Sums of squares for a spin-½ chain with XZ, ZX and X terms

Each site n ∈ ℤ has a spin ½, with Pauli matrices Xₙ, Yₙ, Zₙ, and

H = Σₙ [−XₙZₙ₊₁ − ZₙXₙ₊₁ + 1.5 Xₙ].

Bound the ground-state energy per site, e, by writing H as a constant plus squares.

Bounds are rounded outwards (lower ones down, upper ones up), but values after ≈ are rounded to the nearest. Gaps come from the printed numbers.

Term by term, e ≥ −3.5. Anticommuting terms do better, with a term shared among its translates where that helps: (−X₁Z₂ + 1.5X₂)² = 3.25 and (−0.5Z₁X₂ − 0.5Z₂X₃)² = 0.5, so e ≥ −√3.25 − √0.5 ≥ −2.510.

A square A†A has a nonnegative mean, and a Pauli string's lies in [−1, 1]. Write ≃ for equality once summed over translates.
A = 5 + 8X₂ − X₄ + 3iX₁Y₂ + 3iY₂X₃ has A†A = 108 + 80X₂ − 10X₄ − 48X₁Z₂ − 48Z₂X₃ + 18X₁X₃ − 16X₂X₄ ≃ 108 + 70X₁ − 48X₁Z₂ − 48Z₁X₂ + 2X₁X₃.
The summand of H is then ≃ (1/48) A†A − 9/4 + (1/24) X₁ − (1/24) X₁X₃, so e ≥ −9/4 − 1/24 − 1/24 = −7/3 ≈ −2.3333.

Matrix-product states of bond dimension χ give e ≤ −2.27231 (χ = 2) and −2.272525 (χ = 4 to 32). The best product state found has −2.171553, which puts the correlation energy at about 0.100972. Gaps to −2.272525 below are fractions of that.

A semidefinite program finds the best squares built from all strings, of limited length, in a window of sites, with leftover terms of H bounded by their size:

most factors | most sites spanned | window | strings | e ≥ | gap | time
1 | 1 | 4 | 13 | −2.423 | 149% | 0.01 s
1 | 1 | 12 | 37 | −2.416 | 142% | 0.02 s
2 | 2 | 4 | 40 | −2.2765 | 3.9% | 0.02 s
2 | 2 | 10 | 112 | −2.27265 | 0.12% | 0.3 s
2 | 3 | 6 | 100 | −2.27275 | 0.22% | 0.2 s
3 | 3 | 4 | 112 | −2.2765 | 3.9% | 0.1 s
3 | 3 | 6 | 208 | −2.27274 | 0.21% | 2 s
2 | 3 | 10 | 184 | −2.272539 | 0.014% | 2 s

So −2.272539 ≤ e ≤ −2.272525. The lower bound comes from the row (2, 3, 10), by a separate certificate that is not printed. The row (2, 2, 10) falls from −2.27265 to −2.2738 when the squares may not use Yₙ anywhere, −2.27307 without Zₙ, −2.27298 without ZₙZₙ₊₁, −2.27284 without XₙXₙ₊₁, −2.27281 without Xₙ, −2.27272 without the identity, −2.27270 without ZₙXₙ₊₁ and −2.27270 without XₙZₙ₊₁. Other strings, which it uses no more than these, were not tested.

uncertified mean | best row's optimum | trial state
XₙZₙ₊₁ | 0.550 | 0.550
ZₙXₙ₊₁ | 0.550 | 0.550
Xₙ | −0.782 | −0.782
XₙXₙ₊₂ | 0.627 | 0.627